Bound states of a waveguide link with two leads

· · · · · A · · ·
B · C · · D · · ·
E F G H I J K L M
N · · · O P · ↓ ·
· · · · · ↓ · · ·

A to P are unit squares. Each arrow continues its row or column to infinity. With hard walls, bound the eigenvalues λₙ of −∇² below the continuum.

Bounds are rounded outwards (lower ones down, upper ones up). Gaps and binding energies come from the printed numbers.

The leads are 1 wide, so the continuum's edge is π² = 9.869604. Cutting off the leads and separating these pieces, with Neumann conditions on all sides that aren't entirely wall, can only lower any level that lies below the edge:

piece | size | hard on | levels/π²
AD | 1×2 | left, right, top | too high: 1 + (1/4)² = 17/16
B | 1×1 | left, right, top | too high: 1 + (1/2)² = 5/4
CG, IO | 1×2 | bottom, top | 0 + (1/2)² = 1/4; too high: 0 + 1 = 1
E | 1×1 | left | (1/2)² + 0 = 1/4; too high: (1/2)² + 1 = 5/4
F, H, K | 1×1 | bottom, top | too high: 0 + 1 = 1
JP | 1×2 | no side | 0 + 0 = 0; 0 + (1/2)² = 1/4; too high: 0 + 1 = 1
L | 1×1 | top | 0 + (1/2)² = 1/4; too high: 1 + (1/2)² = 5/4
M | 1×1 | right, bottom, top | too high: (1/2)² + 1 = 5/4
N | 1×1 | left, right, bottom | too high: 1 + (1/2)² = 5/4

With six values below 1, at most six levels lie there. Hard walls around IJOP (2×2, with 1/2) prove at least one.

Cut each lead off. A hard wall at the cut raises the levels. A Robin wall with the coefficient κ = √(t − ε), where t is that lead's threshold, can only lower any level that lies below the energy ε. With ε at the edge, finite elements (Lehmann–Goerisch from below, Ritz from above) bracket the count:

lead kept, in widths | Robin levels ≥ | hard levels ≤ | count | time
0 | 3.838, 6.577, 7.774, 8.081, 8.363, 8.983, 11.77 | 4.168, 7.777, 8.297, 8.508, 10.36 | 4 to 6 | 0.6 s
1/2 | 4.009, 7.630, 7.778, 8.314, 8.416, 9.150, 11.69 | 4.036, 7.775, 8.133, 8.409, 8.739, 9.623, 11.86 | 6 | 0.7 s
3/2 | 4.022, 7.769, 7.881, 8.356, 8.476, 9.261, 10.76 | 4.023, 7.772, 7.913, 8.365, 8.500, 9.350, 11.75 | 6 | 0.7 s

Putting ε at each level gives the lower bounds below, and trial tails that decay at the rate κ give the upper ones. Binding is the edge minus the upper bound.

n | κ | lower | upper | binding/edge | gap/binding
1 | 2.417 | 4.02249 | 4.02253 | 59.2% | 0.00068%
2 | 1.448 | 7.77092 | 7.77114 | 21.3% | 0.010%
3 | 1.404 | 7.89674 | 7.89699 | 20.0% | 0.013%
4 | 1.228 | 8.36051 | 8.36090 | 15.3% | 0.026%
5 | 1.175 | 8.48682 | 8.48731 | 14.0% | 0.035%
6 | 0.7545 | 9.30001 | 9.30016 | 5.77% | 0.026%

So exactly six levels lie below the edge. The maps give the trial probabilities in percent (uncertified), with the sign of ψ, or ± where both signs matter.

n = 1, with 1% in the leads (rounding makes the sum 101%):
 ·  ·  ·  ·  · <1  ·  ·  ·
<1  · <1  ·  ·  1  ·  ·  ·
<1 <1 <1  1 23 33  1 <1 <1
<1  ·  ·  · 18 23  ·  ·  ·

n = 2, with 1% in the leads:
  ·   ·   ·   ·   ·  <1   ·   ·   ·
 +3   ·  +6   ·   ·  <1   ·   ·   ·
+26 +17 +32  +6  +1  −2  −1  −2  <1
 +3   ·   ·   ·  <1  <1   ·   ·   ·

n = 3, with 13% in the leads:
  ·   ·   ·   ·   ·  <1   ·   ·   ·
 <1   ·  <1   ·   ·  +2   ·   ·   ·
 +3  +1  +1  <1  −2  +9 +14 +44  +5
 <1   ·   ·   ·  −4  −2   ·   ·   ·

n = 4, with 3% in the leads:
  ·   ·   ·   ·   ·  <1   ·   ·   ·
 +4   ·  −4   ·   ·  +2   ·   ·   ·
+28  ±5 −19  −7  −4  +8  ±1  −7  −1
 +4   ·   ·   ·  −3  <1   ·   ·   ·

n = 5, with 7% in the leads:
  ·   ·   ·   ·   ·  +1   ·   ·   ·
 −1   ·  +2   ·   ·  +8   ·   ·   ·
 −8  ±1 +10  +1  ±2 +24  ±4 −10  −2
 −1   ·   ·   · −10  −8   ·   ·   ·

n = 6, with 18% in the leads:
  ·   ·   ·   ·   ·  <1   ·   ·   ·
 <1   ·  −1   ·   ·  <1   ·   ·   ·
 +1  −1  −4  +7 +31  ±3  −1  <1  <1
 <1   ·   ·   ·  ±4 −29   ·   ·   ·